Sturm sequences for eleven atoms in a Kerr cavity with seven excitations

A boson a and a spin 11/2 have H = Ua†²a² + δa†a + g(a†S⁻ + aS⁺), with a†a + Sᶻ = 3/2. Enclose the two lowest levels E₀ and E₁ for
  (a) U = −1, δ = −3, g = 3
  (b) U = 3, δ = 2, g = 2
  (c) U = 2, δ = −1, g = 1
  (d) U = 3, δ = 2, g = 3

Bounds are rounded outwards (lower ones down, upper ones up), and square roots are rounded up. Percentages come from the rounded numbers as printed, and are rounded up.

(a) In the states with k photons, for k = 0 to 7, H is tridiagonal, and the squared element from k to k + 1 is cₖ = g²(k + 1)(7 − k)(k + 5). The diagonal is d = (0, −3, −8, −15, −24, −35, −48, −63), and c = (315, 648, 945, 1152, 1215, 1080, 693). With √c ≤ (17.8, 25.5, 30.8, 34, 34.9, 32.9, 26.4), Gershgorin gives E₀ ≥ −107.3. Gaussian elimination writes H − E as a sum of squares, weighted by the pivots q₀ = d₀ − E and qₖ₊₁ = dₖ₊₁ − E − cₖ/qₖ. By Sylvester's law of inertia, as many are negative as there are levels below E. They are exact fractions, shown rounded:
E | pivots (rounded) | levels below E
−96.3 | 96.30, 90.03, 81.10, 69.65, 55.76, 39.51, 20.97, 0.25 | 0
−96.2 | 96.20, 89.93, 80.99, 69.53, 55.63, 39.36, 20.76, −0.18 | 1
−72.7 | 72.70, 65.37, 54.79, 40.45, 20.22, −22.39, 72.95, 0.20 | 1
−72.6 | 72.60, 65.26, 54.67, 40.31, 20.02, −23.07, 71.40, −0.11 | 2
So −96.3 < E₀ < −96.2 and −72.7 < E₁ < −72.6. E₁ − E₀ is 23.6 to within 0.5%.

(b) The diagonal is d = (0, 2, 10, 24, 44, 70, 102, 140), and c = (140, 288, 420, 512, 540, 480, 308). With √c ≤ (11.9, 17, 20.5, 22.7, 23.3, 22, 17.6), Gershgorin gives E₀ ≥ −27.5.
E | pivots (rounded) | levels below E
−20.4 | 20.40, 15.54, 11.86, 9.00, 7.50, 18.42, 96.34, 157.20 | 0
−20.3 | 20.30, 15.40, 11.60, 8.10, 1.11, −397.67, 123.51, 157.81 | 1
−4.6 | 4.60, −23.83, 26.68, 12.86, 8.79, 13.14, 70.06, 140.20 | 1
−4.5 | 4.50, −24.61, 26.20, 12.47, 7.44, 1.96, −138.86, 146.72 | 2
So −20.4 < E₀ < −20.3 and −4.6 < E₁ < −4.5. E₁ − E₀ is 15.8 to within 0.7%.

(c) The diagonal is d = (0, −1, 2, 9, 20, 35, 54, 77), and c = (35, 72, 105, 128, 135, 120, 77). With √c ≤ (6, 8.5, 10.3, 11.4, 11.7, 11, 8.8), Gershgorin gives E₀ ≥ −16.8.
E | pivots (rounded) | levels below E
−12.5 | 12.50, 8.70, 6.22, 4.63, 4.86, 19.70, 60.41, 88.23 | 0
−12.4 | 12.40, 8.58, 6.01, 3.92, −0.28, 534.28, 66.18, 88.24 | 1
−3.8 | 3.80, −6.41, 17.03, 6.63, 4.51, 8.85, 44.25, 79.06 | 1
−3.7 | 3.70, −6.76, 16.35, 6.28, 3.31, −2.04, 116.45, 80.04 | 2
So −12.5 < E₀ < −12.4 and −3.8 < E₁ < −3.7. E₁ − E₀ is 8.7 to within 1.2%.

(d) The diagonal is d = (0, 2, 10, 24, 44, 70, 102, 140), and c = (315, 648, 945, 1152, 1215, 1080, 693). With √c ≤ (17.8, 25.5, 30.8, 34, 34.9, 32.9, 26.4), Gershgorin gives E₀ ≥ −46.3.
E | pivots (rounded) | levels below E
−35.4 | 35.40, 28.50, 22.66, 17.70, 14.33, 20.63, 85.05, 167.25 | 0
−35.3 | 35.30, 28.38, 22.46, 17.23, 12.45, 7.72, −2.54, 448.10 | 1
−13.4 | 13.40, −8.11, 103.33, 28.25, 16.63, 10.33, 10.83, 89.38 | 1
−13.3 | 13.30, −8.38, 100.59, 27.91, 16.02, 7.45, −29.76, 176.59 | 2
So −35.4 < E₀ < −35.3 and −13.4 < E₁ < −13.3. E₁ − E₀ is 22 to within 0.5%.